Is there a gap in a qutrit chain with the moves 01 ↔ 10 and 12 ↔ 21?

Each site of an infinite chain has the states |0⟩, |1⟩, |2⟩, and H = Σhᵢ, where hᵢ acts on 2 consecutive sites as P₁ + P₂ + P₃, with orthogonal projectors on
P₁: 3|01⟩ − 2|10⟩
P₂: |12⟩ − 2|21⟩
P₃: the span of |11⟩, |22⟩
Bound Δ, the infimum of the positive spectrum over all finite defects and domain walls between zero-energy states.

All bounds are rounded outwards (lower ones down, upper ones up). The percentage after “at least” comes from the printed bounds, and is rounded down.

The moves conserve the counts N(1) and N(2). Up to period 3, the repeating patterns on which no term acts are 0, 02 and 002.

Upper bounds. H maps a finite defect in such patterns only to other shapes and positions of it, and any positive level among these is at least Δ (z is the Bloch phase per step, tried at ±1). A search of hundreds of defects for low levels gave these examples:
- …0202 1 0202… and …2020 1 2020… form a closed class, which travels in steps of 2. On it 65H = [[72,−26−30z⁻¹], [−26−30z,58]]. At z = 1 the lowest level is (65 − 7√65)/65 ≤ 0.1318.
- …000 1 000… only hops, in steps of 1. On it 13H = 13 − 6z − 6z⁻¹. At z = 1 this is 1/13.

On 3 sites, h₁+h₂ splits the strings on which it acts into connected classes:
001 010 100: [[9,−6,0], [−6,13,−6], [0,−6,4]]/13, eigenvalues 0, 7/13, 19/13
011 101 110: [[22,−6,0], [−6,13,−6], [0,−6,17]]/13, eigenvalues 7/13, 19/13, 2
012 021 102: [[58,−26,−30], [−26,52,0], [−30,0,20]]/65, characteristic polynomial x(65x² − 130x + 56), eigenvalues 0, (65 − 3√65)/65, (65 + 3√65)/65
022 (and 1 more with this spectrum): 1
111 (and 1 more with this spectrum): 2
112 121 211 (and 1 more with this spectrum): [[6,−2,0], [−2,5,−2], [0,−2,9]]/5, eigenvalues 3/5, 7/5, 2
120 201 210: [[13,0,−26], [0,45,−30], [−26,−30,72]]/65, characteristic polynomial x(65x² − 130x + 49), eigenvalues 0, (65 − 4√65)/65, (65 + 4√65)/65

Lower bounds. Let εₘ be the least nonzero level of m consecutive terms with open ends. Terms more than 1 apart commute, so their products are ≥ 0, and ‖h‖ ≤ 1. Squaring the block and adding its translates, as Knabe did, then gives Δ ≥ (mεₘ − 1)/(m − 1). Gosset and Mozgunov's weights j(m + 1 − j) on the terms give (ε₇ − 1/12) at m = 7. A semidefinite program also finds a γ for which H² − γH splits into positive m-term pieces and positive distant products, so Δ ≥ γ.
m | largest matrix | εₘ ≥ | in the class of | Knabe | Gosset–Mozgunov | unknowns in the program | γ | seconds
2 | 3 | 0.5038 | 120 | 0.0076 | 0.0076 | 4 | 0.0769230 | 0.05
3 | 6 | 0.3223 | 1200 | none | 0.0309 | – | not run | 0.02
4 | 10 | 0.2370 | 12000 | none | 0.0440 | – | not run | 0.05
5 | 20 | 0.1898 | 120000 | none | 0.0513 | – | not run | 0.1
6 | 35 | 0.1610 | 1200000 | none | 0.0558 | – | not run | 0.3
7 | 70 | 0.1419 | 12000000 | none | 0.0585 | – | not run | 0.7

A short certificate, checked exactly, is M = {h₁,h₂} + ΣᵢΣ_P aᵢ(P) Pᵢ ≥ 0, where h = ΣP:
projector | a₁, a₂ | 1 − Σa
P₁ | 6/13, 6/13 | 1/13
P₂ | 3/5, 21/65 | 1/13
P₃ | 1/2, 11/26 | 1/13
The anticommutators have total weight 1 at distance 1, as in H², and farther terms commute and have products ≥ 0. So the translates of M add up to at most H² − (1/13)H, and Δ ≥ 1/13. On each class of connected states on which a term acts, M is
001 010 100: [[54,−90,36], [−90,150,−60], [36,−60,24]]/169, eigenvalues 0 (×2), 228/169
011 101 110: [[719,−336,72], [−336,300,−276], [72,−276,425]]/338, eigenvalues 0.00471, 1.36, 2.90
012 021 102: [[2793,−1716,−1290], [−1716,1092,780], [−1290,780,600]]/4225, characteristic polynomial x(54925x² − 58305x + 504), eigenvalues 0, 0.00872, 1.05
022: 11/26
111 (and 1 more with this spectrum): 38/13
112 121 211: [[627,−396,104], [−396,454,−624], [104,−624,1627]]/650, eigenvalues 0.0108, 1.16, 3.00
120 201 210: [[507,780,−1534], [780,1350,−2460], [−1534,−2460,4708]]/4225, characteristic polynomial x(4225x² − 6565x + 98), eigenvalues 0, 0.0151, 1.54
122 212 221: [[613,−468,104], [−468,562,−552], [104,−552,1533]]/650, eigenvalues 0.0540, 1.26, 2.85
220: 1/2

The certificate meets the last defect's level, so Δ = 1/13 exactly. The level ε₇ exceeds Δ by at least 84%.